A ring of 21 squares around 1/6 of a flux quantum

A · B C · ·
D E F G H ·
I ○ ○ ○ J K
L M N O P Q
R S T U · ·

A flux f = 1/6 threads the hole ○, and the lettered unit squares are field-free, with Neumann walls. Bound the lowest eigenvalue λ₁ of the continuum magnetic Laplacian.

Bounds, including those on the difference between two levels, are rounded outwards (lower ones down, upper ones up). Gaps and that difference come from the printed bounds.

For an upper bound, let ψ have constant modulus, and let its phase change only across the strips from the hole to the outside: E and I of length 1; BF, CG, JK, MS, NT and OU of length 2. They add like resistors, to Σ1/length = 5, so λ₁ ≤ (π/3)²/(21×5) ≤ 0.0105.

From below, split ψ into its means on the squares and a remainder, which costs at least π². That gives 1/λ₁ ≤ 1/a + 1/π², where a is the lowest level of the squares' graph Laplacian, with the phase π/3 on LM and RS. Less 0.00502, that matrix has these Gaussian pivots:

square | neighbours | diagonal | pivot
A | D | 0.99498 | 0.995
B | C F | 1.99498 | 1.995
C | B G | 1.99498 | 1.494
D | A E I | 2.99498 | 1.990
E | D F | 1.99498 | 1.492
F | B E G | 2.99498 | 1.655
G | C F H | 2.99498 | 1.248
H | G J | 1.99498 | 1.194
I | D L | 1.99498 | 1.156
J | H K P | 2.99498 | 2.128
K | J Q | 1.99498 | 1.525
L | I M R | 2.99498 | 2.115
M | L N S | 2.99498 | 2.522
N | M O T | 2.99498 | 2.598
O | N P U | 2.99498 | 2.610
P | J O Q | 2.99498 | 1.989
Q | K P | 1.99498 | 0.473
R | L S | 1.99498 | 1.403
S | M R T | 2.99498 | 1.440
T | N S U | 2.99498 | 1.377
U | O T | 1.99498 | 3.2×10⁻⁵

All 21 are positive, so a > 0.00502 and λ₁ ≥ 0.00501. On Crouzeix–Raviart triangles of diameter h:

h | edges | Liu's bound | linear Ritz | gap/Ritz | time
1 | 142 | 0.00555 | 0.00707 | 21% | 10 ms
1/2 | 536 | 0.00594 | 0.00656 | 9.5% | 30 ms
1/4 | 2080 | 0.00611 | 0.00636 | 3.9% | 50 ms
1/8 | 8192 | 0.006184 | 0.006282 | 1.6% | 0.2 s

Given Liu's bound on a higher level, Lehmann–Goerisch with quartic elements encloses two.

f | graph bound | given | λ₁ | λ₂ | strips' bound
1/12 | 0.00124 | λ₃ ≥ 0.248 | 0.001561 to 0.001562 | 0.1760 to 0.1762 | π²/3780 ≤ 0.00262
1/6 | 0.00501 | λ₃ ≥ 0.279 | 0.006231 to 0.006232 | 0.1495 to 0.1496 | π²/945 ≤ 0.0105
1/4 | 0.0111 | λ₃ ≥ 0.311 | 0.01395 to 0.01396 | 0.1233 to 0.1234 | π²/420 ≤ 0.0235
1/3 | 0.0196 | λ₃ ≥ 0.343 | 0.02459 to 0.02460 | 0.09905 to 0.09906 | 4π²/945 ≤ 0.0418
5/12 | 0.0301 | λ₃ ≥ 0.372 | 0.03768 to 0.03769 | 0.07768 to 0.07769 | 5π²/756 ≤ 0.0653
1/2 | 0.0381 | λ₃ ≥ 0.387 | 0.04807 to 0.04808 | 0.06451 to 0.06453 | π²/105 ≤ 0.0940

At f = 1/2 they avoid crossing by 0.0164 to 0.0165, and the lower quartic state has these probabilities, in percent and uncertified:

0.5   · 1.0 1.6   ·   ·
0.7 0.1 0.7 2.1 4.0   ·
2.5   ○   ○   ○ 6.1 6.9
5.3 6.7 7.9 8.1 7.6 7.5
6.7 7.4 8.1 8.5   ·   ·